A strict-correlation bound on the ground state of four electrons hopping on 8 sites in a row

A finite lattice model has four spin-polarized electrons, at most one per site. The sites are at A 0, B 1, C 2, D 3, E 4, F 5, G 6, H 7. The gate-screened pair energy 100(1/r − 1/√(r² + 4)) is rounded to w = 55, 15, 6, 3, 1, 1, 1 at distances r = 1, 2, 3, 4, 5, 6, 7. With n_i counting the particles on site i, the Hamiltonian is Ĥ = T + W, where W is the total repulsion and T hops with amplitude −t = −20 along the bonds AB, BC, CD, DE, EF, FG, GH. E₀ is its lowest eigenvalue.

Bounds are rounded outwards (lower ones down, upper ones up). Gaps come from the printed numbers.

The pair energies are
   B  C  D  E  F  G  H
A 55 15  6  3  1  1  1
B    55 15  6  3  1  1
C       55 15  6  3  1
D          55 15  6  3
E             55 15  6
F                55 15
G                   55

Upper bounds. Without hopping, the best configuration (list of occupied sites) is ACFH, with repulsion 15 + 1 + 1 + 6 + 1 + 15 = 39, so E₀ ≤ 39. A trial vector from diagonalizing 70 states gives E₀ ≤ −26.23, with ⟨n⟩ = A 0.79, B 0.26, C 0.56, D 0.39, E 0.39, F 0.56, G 0.26, H 0.79. Gaps are relative to the 65.23 that hopping gains.

Lower bounds. For any potential u, Ĥ = (T + Σ u_i n_i) + (W − Σ u_i n_i). The first part describes free fermions, and is at least the sum of its lowest filled levels, which are rounded down here. The second is classical, and is at least its minimum over the 70 configurations.
1. Take u = 0. The filled levels sum to −37.59 − 30.65 − 20.00 − 6.95 = −95.19. The classical minimum is 39, at ACFH. So E₀ ≥ −56.19 (gap 46%).
2. Take the mean field of the trial occupations, Σ_{j≠i} w_ij ⟨n_j⟩, rounded and shifted: u = (0, 57, 30, 45, 45, 30, 57, 0). The filled levels sum to −8.06 − 7.66 + 5.81 + 15.84 = 5.93. The classical minimum is 98 − 204 = −106, at BDEG. So E₀ ≥ −100.07 (gap 113%).
3. Maximize over u, which is Kohn–Sham theory with the strictly correlated functional, and round: u = (0, 11, 0, 2, 2, 0, 11, 0). The filled levels sum to −35.04 − 26.34 − 15.96 − 6.07 = −83.41. The classical minimum is 52 − 13 = 39, at ACEG (tied with ACEH, ACFH, ADFH and BDFH). So E₀ ≥ −44.41 (gap 28%).

Before u is rounded, mixtures of the free ground states and of the classical minima share one density, A 0.61, B 0.39, C 0.52, D 0.48, E 0.48, F 0.52, G 0.39, H 0.61 (uncertified). The determinant of the filled levels is itself a trial state, with energy at most −16.7. The gap of 18.18 has two sources: the trial vector lies 5.80 above step 3's sum of levels and 12.38 above its classical minimum. Eight of the vector's likeliest configurations are
configuration | repulsion W | Σu | W − Σu above its minimum | probability
ACFH | 15 + 1 + 1 + 6 + 1 + 15 = 39 | 0 | 0 | 0.181
ACEH | 15 + 3 + 1 + 15 + 1 + 6 = 41 | 2 | 0 | 0.147
ADFH | 6 + 1 + 1 + 15 + 3 + 15 = 41 | 2 | 0 | 0.147
ACEG | 15 + 3 + 1 + 15 + 3 + 15 = 52 | 13 | 0 | 0.071
BDFH | 15 + 3 + 1 + 15 + 3 + 15 = 52 | 13 | 0 | 0.071
ADEH | 6 + 3 + 1 + 55 + 3 + 6 = 74 | 4 | 31 | 0.042
ACFG | 15 + 1 + 1 + 6 + 3 + 55 = 81 | 11 | 31 | 0.033
BCFH | 55 + 3 + 1 + 6 + 1 + 15 = 81 | 11 | 31 | 0.033

Changing the hopping, with u optimized anew and each gap relative to that hopping's gain:
t | E₀ ≥, with u = 0 | E₀ ≥, best u | E₀ ≤ | gap
1 | 34.2 | 37.766 | 38.143 | 44%
3 | 24.7 | 31.66 | 34.38 | 59%
10 | −8.6 | 2.04 | 13.46 | 45%
20 | −56.2 | −44.41 | −26.23 | 28%
30 | −103.8 | −91.59 | −70.04 | 20%
100 | −436.9 | −424.13 | −396.34 | 6.4%